A Landau-level droplet of six spin-polarized fermions at L = 24 with V₁, V₃ and V₅ repulsion: bounds from smaller clusters

Six spin-polarized fermions in the plane are restricted to one Landau level, with orbitals of angular momentum 0, 1, 2, … and total angular momentum L = 24, which leaves 26 states. A pair of relative angular momentum m (odd) has the energy V_m = 1 at m = 1, 0.5 at m = 3, 0.25 at m = 5 and 0 beyond. Bound the least interaction energy E.

Bounds are rounded outwards (lower ones down, upper ones up), the certificate's constant down, and the first term of each S(x) up. Gaps come from the printed numbers.

The energy is Σ V_m n_m, where n_m ≥ 0 is the mean number of pairs with that m, so conditions on the n_m bound it from below. The m of the 15 pairs sum to 6/2 times the part of L that isn't in the centre of mass, so Σ m n_m ≤ 6·24/2 = 72, a mean m ≤ 24/5. The optimum, on the convex hull of V_m, is n₃ = 8.25 and n₇ = 6.75, with V₃ = 0.5 and V₇ = 0, so E ≥ 8.25·0.5 + 6.75·0 → 4.12.

The guiding-centre structure factor at wave number √x is a mean square. Averaged over directions, that says S(x) = 3 exp(x/2) + Σ n_m L_m(x) ≥ 0, with Laguerre's L_m. With the first term rounded up, that optimum has S(0.7) ≈ 4.26 + 8.25·(−0.422) + 6.75·(−0.434) ≈ −2.2. Imposing it at 19 points up to x = 5 gives 4.88, at n₁ ≈ 3.03, n₃ ≈ 3.70 and n₇ ≈ 8.27 (rounded afterwards). The rounded certificate is V_m ≥ 0.9337 − 0.103 m + 0.422 L_m(0.6) for m = 1, 3, …, 23, so E ≥ 15·0.9337 − 0.103·72 − 0.422·4.05 ≥ 4.88.

Clusters give another bound. Let e_k(M) be the least energy of k particles with angular momentum M. Any k of the six have the same energy per pair as the whole, and a mean internal M ≤ 24(k − 1)/5, so the lower convex hull of e_k over all M ≤ 24 bounds that energy. Only M near the mean are listed, but the hull also takes in the others, bounded by diagonalization or by the hull for k − 1.
k = 3, mean M ≤ 48/5: for M = 5 to 14, e₃ ≥ 2.1093, 1.6406, 1.6289, 1.3359, 0.9606, 0.9606, 0.812, 0.4657, 0.4657, 0.4657. The hull rests on M = 9 and 12, so E ≥ (15/3)·[(4/5)·0.9606 + (1/5)·0.4657] ≥ 4.30.
k = 4, mean M ≤ 72/5: for M = 10 to 19, e₄ ≥ 3.1435, 3.1435, 2.7192, 2.4546, 2.0823, 2.0823, 1.9613, 1.6733, 1.3793, 1.3793. The hull rests on M = 14 and 18, so E ≥ (15/6)·[(9/10)·2.0823 + (1/10)·1.3793] ≥ 5.03.
k = 5, mean M ≤ 96/5: for M = 15 to 24, e₅ ≥ 4.8969, 4.8969, 4.5795, 4.1324, 3.9295, 3.4863, 3.4863, 3.2824, 3.0497, 2.8697. The hull rests on M = 15 and 20, so E ≥ (15/10)·[(4/25)·4.8969 + (21/25)·3.4863] ≥ 5.56.

From above, the best single configuration, in the orbitals 1, 2, 3, 5, 6, 7, has n₁, n₃, …, n₁₅ ≈ 4.42, 3.05, 2.80, 2.18, 1.36, 0.77, 0.42, 0 and, from all its unrounded n_m, E ≤ 6.65. Diagonalization gives 3.61, 3.82, 2.54, 2.20, 1.52, 0.96, 0.31, 0.03 and E ≤ 6.16.
bound | largest matrix | E ≥ | gap/6.16 | time
pairs | 1 | 4.12 | 33% | –
pairs and S(x) | 1 | 4.88 | 21% | 8 ms
k = 3 | 16 | 4.30 | 30% | 8 ms
k = 4 | 84 | 5.03 | 18% | 20 ms
k = 5 | 70 | 5.56 | 9.7% | 10 ms

For L = 21 to 26, the best of these methods, rerun at each L, put E in [6.58, 6.85], [6.24, 6.85], [5.90, 6.58], [5.56, 6.16], [5.22, 5.79], [5.01, 5.63].